Temple's bound for Li₄H¹²⁺ as a piece of the square lattice

Nuclei 1–5, of charges 3, 3, 1, 3, 3, are fixed in the xy plane at (0,0), (0,1), (0,2), (1,2) and (2,2). An electron in ℝ³, at distances r₁, …, r₅ from them, has H = −½Δ − 3/r₁ − 3/r₂ − 1/r₃ − 3/r₄ − 3/r₅ in atomic units. We enclose its ground energy E from a trial function's mean ⟨H⟩ and variance σ².

Bounds are rounded outwards (lower ones down, upper ones up), and gaps come from the printed numbers. Each basis's ⟨H⟩ and Eckart's numerator are rounded up, and ρ and Eckart's denominator down.

The point group C₂v makes the sites within {1,5} and {2,4} equivalent. The distances, which the sums use unrounded, are
site | to 1 | to 2 | to 3 | to 4 | to 5 | others' charge/distance, summed | ⟨H⟩ in its 1s orbital
1 | 0 | 1 | 2 | 2.24 | 2.83 | 5.90 | −10.4
2 | 1 | 0 | 1 | 1.41 | 2.24 | 7.46 | −11.9
3 | 2 | 1 | 0 | 1 | 2 | 9.00 | −7.71

The ground state has no node, so the group leaves it unchanged, and all trial functions below are invariant too. If ρ is at most the next level of that symmetry, then ⟨(H−E)(H−ρ)⟩ ≥ 0, so E ≥ ⟨H⟩ − σ²/(ρ − ⟨H⟩) once ⟨H⟩ < ρ. Birman–Schwinger with N Sturmian shells on each of the 5 sites and a bounded tail certifies these floors under the first three such levels:
N | lowest | second | third | time
2 | −20.3 | −20.0 | −13.1 | 20 ms
4 | −14.0 | −12.9 | −8.77 | 20 ms
6 | −12.9 | −11.1 | −7.83 | 50 ms
8 | −12.6 | −10.5 | −7.71 | 0.1 s
12 | −12.5 | −10.2 | −7.68 | 1.0 s
14 | −12.44 | −10.14 | −7.675 | 2.6 s
So take ρ = −10.2.

As a first trial function u, add up
3e^(−4rᵢ²) + 2e^(−25rᵢ²) for i = 1,5;
2e^(−0.8rᵢ²) + 10e^(−4rᵢ²) + 7e^(−25rᵢ²) for i = 2,4;
−e^(−0.8r₃²) + 2e^(−4r₃²).
With T = −½Δ and V = T − H, normalized u has ⟨T⟩ = 3.94, ⟨V⟩ = 16.19, ‖Tu‖² = 61.6, 2⟨Tu,Vu⟩ = 222.4 and ⟨V²⟩ = 329.9. So ⟨H⟩ is in [−12.26, −12.25] and σ² = ‖Hu‖² − ⟨H⟩² ≈ 61.6 − 222.4 + 329.9 − 150.2, from unrounded integrals, is at most 19.0, which gives E ≥ −12.26 − 19.0/2.05 ≥ −21.6.

Now give each site Gaussians with exponents 0.2×2.5ʲ, j = 0–31 for s, 1–10 for p, 1–6 for d and 2–4 for f, and keep their combinations of that symmetry; the interval integrals take 5.8 s. Temple uses the Ritz vector, and Lehmann's bound is Temple's maximized over the basis, which grows in j or in angular momentum, whichever gives the smaller σ². The split is the percentage of σ² within 0.04 of a site, from 0.04 to 0.4, and beyond 0.4 (uncertified).
basis | size | ⟨H⟩ | σ² ≤ | split | Temple | Lehmann | its gap/(−E)
s, j≤3 | 12 | −11.92 | 20.9 | 37/53/10 | −24.1 | −21.8 | 80%
s, j≤6 | 21 | −12.32 | 15.4 | 83/14/3 | −19.6 | −17.8 | 44%
s, j≤10 | 33 | −12.33 | 3.63 | 82/6/12 | −14.1 | −13.9 | 13%
s, j≤15 | 48 | −12.333 | 0.956 | 33/20/47 | −12.79 | −12.76 | 3.4%
sp, j≤15 | 98 | −12.396 | 0.420 | 72/8/20 | −12.59 | −12.58 | 1.5%
sp, j≤20 | 113 | −12.3963 | 0.156 | 25/21/54 | −12.468 | −12.455 | 0.47%
spd, j≤20 | 161 | −12.4014 | 0.0407 | 76/8/16 | −12.420 | −12.419 | 0.14%
spd, j≤25 | 176 | −12.40143 | 0.0131 | 25/24/51 | −12.4074 | −12.4062 | 0.038%
spdf, j≤25 | 206 | −12.40164 | 0.00426 | 74/9/17 | −12.4036 | −12.4035 | 0.015%
spdf, j≤31 | 224 | −12.401646 | 0.00136 | 18/29/53 | −12.40227 | −12.40212 | 0.0038%
In the last row Temple's bound is 0.00136/2.20 ≈ 0.00062 under ⟨H⟩, and beats the Sturmian floor −12.44.

Raising the top exponent from 49 to 1907 divides σ² by 4.2 and lifts Temple's bound by 5.5, while the unrounded ⟨H⟩ moves by 0.01. A missing cusp costs variance in proportion to (charge × ψ)² at the site. The best ψ has |ψ| = 0.65 at {1,5}, |ψ| = 1.9 at {2,4} and |ψ| = 0.26 at {3}, which, counting every site, predicts shares of 10%, 89% and <1%; within 0.04 of the sites, the row s, j≤6 has 10%, 90% and <1%.

Leaving out some of the 224 functions moves the two unrounded bounds as follows:
left out | ⟨H⟩ rises by | Lehmann falls by
j>10 | 5.7×10⁻⁵ | 1.2
exponents up to 0.5 | 5.0×10⁻⁵ | 0.00024
p | 0.0046 | 0.047
d | 0.0033 | 0.027
f | 0.00021 | 0.0028
those on {1,5} | 0.058 | 0.031
those on {2,4} | 0.66 | 1.7
those on {3} | 0.0014 | 0.019

The second level's floor from N = 4, −12.9, is under E itself and can't serve as ρ. With ρ = −11.1 from N = 6, Temple's last gap would be 0.0010 in place of 0.00062. Ignoring symmetry, ρ couldn't exceed the first excited level, about −11.876 (uncertified), which would widen the gap at least 4.1-fold. Lehmann's method with two levels under ρ = −7.68 gives E ≥ −12.40187. Its floor for the second level of this symmetry, with the second Ritz value, puts that level in [−10.06636, −10.06604], which is [2.33528, 2.33583] above E. By Eckart's inequality, at most (⟨H⟩ − E)/(ρ − E) ≤ 0.00023/2.20 ≤ 0.00011 of the last Ritz vector's squared norm lies outside the true state. Altogether −12.40187 ≤ E ≤ −12.401646.